Proving Temple's hypothesis for ¹A′, ³A′ and ³A″ in BH₂⁵⁺ (isosceles triangle with apex angle 120°, R = 2 bohr)

Two electrons move in the continuum around fixed nuclei: B and H(2) are each a distance R from H(1), at an angle of 120°, where R = 2. In atomic units Ĥ = h₁ + h₂ + 1/r₁₂, with h = −∇²/2 − 5/r_B − 1/r_H(1) − 1/r_H(2). Energies omit the nuclear repulsion, 1/2 + 5/2 + 5/3.464 ≈ 4.443. The point group is Cs, with B at (0.76, 0, 0), H(1) at (−1.13, −0.65, 0) and H(2) at (−2.65, 0.65, 0). In each of the sectors ¹A′ (totally symmetric), ³A′ and ³A″ (transforming like z), the levels are E₀ ≤ E₁ ≤ …, with each multiplet counted once. How much repulsion must a bound on E₁ keep for Temple's inequality to bound E₀?

Bounds are rounded outwards (lower ones and ρ down, upper ones up). Gaps and widths come from the printed numbers, and the gaps are rounded up.

For a normalized ψ of K symmetrized correlated Gaussians, λ = ⟨Ĥ⟩ is an upper bound and r = (Ĥ − λ)ψ is the residual. If λ < ρ ≤ E₁, then (Ĥ − E₀)(Ĥ − ρ) ≥ 0, which gives Temple's E₀ ≥ λ − ‖r‖²/(ρ − λ). Even with half its kinetic energy, h is certified to stay above −29. So with T the electrons' kinetic energy and any s > 0, Ĥ + c ≥ (T + s)/2 for c = 58 + s/2. Dividing the product by Ĥ + c discounts the residual's short wavelengths, and gives the weighted bound E₀ ≥ λ − μ(ρ + c)/(ρ − λ) for a certified μ ≥ 2⟨r|(T + s)⁻¹|r⟩. Both norms are rounded up far enough to cover the rounding of λ.

The states of h below −1.77 are counted by the eigenvalues above 1 of its Birman–Schwinger kernel. Expanding that in 1518 Sturmians, with a bound on the rest, shows that eigenvalue number 16 is at most 0.961, so there are only 15: 11×a′ + 4×a″. Gaussian orbitals |i⟩ approximate those, and 10×a′ + 4×a″ more, marked °, allow for correlation. Bounds on their residuals prove h ≥ Σ eᵢ|i⟩⟨i| − 1.77(1 − P), where P projects on all 29. These are the main ones used below, with their radius about the centre of charge, their mean inverse distance from each kind of centre (which shows where they sit) and their e:

orbital | √⟨r²⟩ | ⟨1/r_B⟩ | ⟨1/r_H(1)⟩ | ⟨1/r_H(2)⟩ | e
1a′ | 0.829 | 5.00 | 0.50 | 0.29 | −13.291
2a′ | 1.03 | 1.15 | 0.81 | 0.36 | −4.203
3a′ | 1.28 | 1.25 | 0.49 | 0.29 | −3.893
1a″ | 1.28 | 1.26 | 0.49 | 0.29 | −3.889
4a′ | 1.7 | 1.27 | 0.38 | 0.25 | −3.755
5a′ | 1.8 | 0.65 | 1.16 | 0.59 | −2.903
6a′ | 2.2 | 0.51 | 0.68 | 0.67 | −2.418
2a″ | 2.0 | 0.58 | 0.60 | 0.38 | −2.283
3a″ | 2.1 | 0.58 | 0.42 | 0.29 | −2.062
9a′ | 2.6 | 0.52 | 0.48 | 0.79 | −1.955
10a′ | 2.7 | 0.58 | 0.34 | 0.25 | −1.942
4a″ | 2.7 | 0.59 | 0.34 | 0.23 | −1.936
5a″° | 1.9 | 1.10 | 0.44 | 0.29 | −1.091
14a′° | 1.9 | 0.94 | 0.88 | 0.35 | −0.783
8a″° | 0.98 | 3.57 | 0.50 | 0.29 | 6.163

Without repulsion a configuration has its bare energy, the sum of its e. A state with an electron outside P is only known to lie above −13.291 − 1.77 = −15.061, a ceiling on every bound from these orbitals. Bazley's projection restores part of the repulsion: by Cauchy–Schwarz, 1/r₁₂ is at least the operator that is (Q r₁₂ Q)⁻¹ on a set Q of configurations and 0 elsewhere, so that replacement lowers every level. A bound is set either by an eigenvalue of the matrix inside Q or by something left outside. Q starts from the lowest two configurations. Each later step adds the lowest one outside if that holds the bound down, and otherwise the one that gains most at that step. The first few give a certificate: with their bare energies D on a diagonal and a rounded matrix M ≥ Q r₁₂ Q, completing squares in D + M⁻¹ − x leaves as many negative ones as there are eigenvalues below x. That is done with the exact M⁻¹ and shown rounded, without terms under 0.0005, and rounding M and x can leave it a little below the table's row for the same configurations. The conclusions use each table's last row, and not these short certificates. Each table also shows how far below λ the two bounds on E₀ fall with that ρ, rounded up.

¹A′ has 21·22/2 (a′⊗a′) + 8·9/2 (a″⊗a″) = 267 configurations. With K = 128 (12 s), λ = −23.60940738, ‖r‖² = 2.91, s = 20, c = 68 and μ = 1.36×10⁻⁶.

added to Q | its bare energy | ρ set by | ρ | ρ − λ | Temple gap | weighted gap
nothing |  | 1a′ 2a′ | −17.494 | 6.11540738 | 0.476 | 0.00001124
(1a′)² | −13.291 − 13.291 = −26.582 | 1a′ 2a′ | −17.494 | 6.11540738 | 0.476 | 0.00001124
1a′ 2a′ | −13.291 − 4.203 = −17.494 | 1a′ 3a′ | −17.184 | 6.42540738 | 0.453 | 0.00001076
1a′ 3a′ | −13.291 − 3.893 = −17.184 | 1a′ 4a′ | −17.046 | 6.56340738 | 0.444 | 0.00001056
1a′ 4a′ | −13.291 − 3.755 = −17.046 | Q's matrix | −16.657 | 6.95240738 | 0.419 | 0.00001005
1a′ 5a′ | −13.291 − 2.903 = −16.194 | Q's matrix | −16.630 | 6.97940738 | 0.417 | 0.00001001
1a′ 9a′ | −13.291 − 1.955 = −15.246 | Q's matrix | −16.619 | 6.99040738 | 0.417 | 0.00001000
all 267 |  | Q's matrix | −16.529 | 7.08040738 | 0.411 | 0.00000989

Dropping the repulsion already gives ρ > λ. For the first three, with x = −16.655:

rows of M | rows of M⁻¹, to four decimals | diagonal of D + M⁻¹ − x
0.439  −0.079  −0.005 | 2.3051  0.1506  0.0109 | −7.6219
−0.079  1.209  0.003 | 0.1506  0.8370  −0.0017 | −0.0020
−0.005  0.003  1.018 | 0.0109  −0.0017  0.9824 | 0.4534

The quadratic form is about −7.622(v₁ − 0.020v₂ − 0.001v₃)² + 0.453(v₃ − 0.003v₂)² + 0.0009v₂². Outside Q nothing is below 1a′ 4a′ at −17.046, so E₁ ≥ −17.046.

³A′ has 21·20/2 (a′⊗a′) + 8·7/2 (a″⊗a″) = 238 configurations. With K = 256 (44 s), λ = −16.59964, ‖r‖² = 2.99, s = 20, c = 68 and μ = 1.01×10⁻⁵.

added to Q | its bare energy | ρ set by | ρ | ρ − λ | Temple gap | weighted gap
nothing |  | 1a′ 3a′ | −17.184 | −0.58436 | no bound | no bound
1a′ 2a′ | −13.291 − 4.203 = −17.494 | 1a′ 4a′ | −17.046 | −0.44636 | no bound | no bound
1a′ 3a′ | −13.291 − 3.893 = −17.184 | Q's matrix | −16.689 | −0.08936 | no bound | no bound
1a′ 4a′ | −13.291 − 3.755 = −17.046 | Q's matrix | −16.252 | 0.34764 | 8.61 | 0.00151
1a′ 10a′ | −13.291 − 1.942 = −15.233 | Q's matrix | −16.232 | 0.36764 | 8.14 | 0.00143
1a′ 14a′° | −13.291 − 0.783 = −14.074 | Q's matrix | −16.219 | 0.38064 | 7.86 | 0.00138
1a′ 6a′ | −13.291 − 2.418 = −15.709 | Q's matrix | −16.211 | 0.38864 | 7.70 | 0.00135
all 238 |  | Q's matrix | −16.138 | 0.46164 | 6.48 | 0.00114

In this order it takes three configurations to lift ρ above λ. For the first three, with x = −16.253:

rows of M | rows of M⁻¹, to four decimals | diagonal of D + M⁻¹ − x
1.243  −0.002  −0.079 | 0.8080  0.0012  0.0551 | −0.4330
−0.002  1.073  0.006 | 0.0012  0.9320  −0.0047 | 0.0010
−0.079  0.006  1.159 | 0.0551  −0.0047  0.8666 | 0.0736

The quadratic form is about −0.433(v₁ − 0.003v₂ − 0.127v₃)² + 0.0806(v₃ − 0.057v₂)² + 0.0007v₂². Outside Q nothing is below 1a′ 5a′ at −16.194, so E₁ ≥ −16.253, against the table's −16.252.

³A″ has 21·8 (a′⊗a″) = 168 configurations. With K = 128 (23 s), λ = −16.11779, ‖r‖² = 2.70, s = 20, c = 68 and μ = 3.72×10⁻⁵.

added to Q | its bare energy | ρ set by | ρ | ρ − λ | Temple gap | weighted gap
nothing |  | 1a′ 2a″ | −15.574 | 0.54379 | 4.97 | 0.00359
1a′ 1a″ | −13.291 − 3.889 = −17.180 | 1a′ 2a″ | −15.574 | 0.54379 | 4.97 | 0.00359
1a′ 2a″ | −13.291 − 2.283 = −15.574 | 1a′ 3a″ | −15.353 | 0.76479 | 3.54 | 0.00257
1a′ 3a″ | −13.291 − 2.062 = −15.353 | 1a′ 4a″ | −15.227 | 0.89079 | 3.04 | 0.00221
1a′ 4a″ | −13.291 − 1.936 = −15.227 | Q's matrix | −15.090 | 1.02779 | 2.63 | 0.00192
1a′ 5a″° | −13.291 − 1.091 = −14.382 | Q's matrix | −15.063 | 1.05479 | 2.56 | 0.00187
1a′ 8a″° | −13.291 + 6.163 = −7.128 | ceiling | −15.061 | 1.05679 | 2.56 | 0.00187

Dropping the repulsion already gives ρ > λ. For the first three, with x = −15.091:

rows of M | rows of M⁻¹, to four decimals | diagonal of D + M⁻¹ − x
1.070  −0.204  0.011 | 0.9519  0.0909  −0.0038 | −1.1371
−0.204  2.136  −0.031 | 0.0909  0.4769  0.0069 | −0.0061
0.011  −0.031  2.004 | −0.0038  0.0069  0.4991 | 0.2371

The quadratic form is about −1.137(v₁ − 0.080v₂ + 0.003v₃)² + 0.237(v₃ + 0.028v₂)² + 0.0010v₂². Outside Q nothing is below 1a′ 4a″ at −15.227, so E₁ ≥ −15.227.

Below, E₀ is enclosed by λ and the smallest gap. Separate Ritz calculations bound E₁ from above. The width of E₀'s enclosure is given relative to the ionization energy (the ion's ground energy, from a separate trial function, less this level's upper bound: −13.289 + 23.609 = 10.320 for ¹A′, −13.289 + 16.599 = 3.310 for ³A′, −13.289 + 16.117 = 2.828 for ³A″).

sector | leading configurations of E₀ → E₁ (uncertified) | E₀ | width | E₁ | E₁ − E₀
¹A′ | (1a′)² (98%) → 1a′ 2a′ (89%) | [−23.60941727, −23.60940738] | 0.000096% | [−16.529, −16.506] | [7.080, 7.104]
³A′ | 1a′ 2a′ (93%) → 1a′ 3a′ (95%) | [−16.60078, −16.59964] | 0.034% | [−16.138, −16.126] | [0.461, 0.475]
³A″ | 1a′ 1a″ (96%) → not identified | [−16.11966, −16.11779] | 0.066% | [−15.061, −15.002] | [1.056, 1.118]

The second Ritz value of ψ's Gaussians, −16.297 in ¹A′ and −16.061 in ³A′, is above E₁ and would be a false ρ. The lowest triplet is ³A′, as the same methods give ³A″ ≥ −16.11966.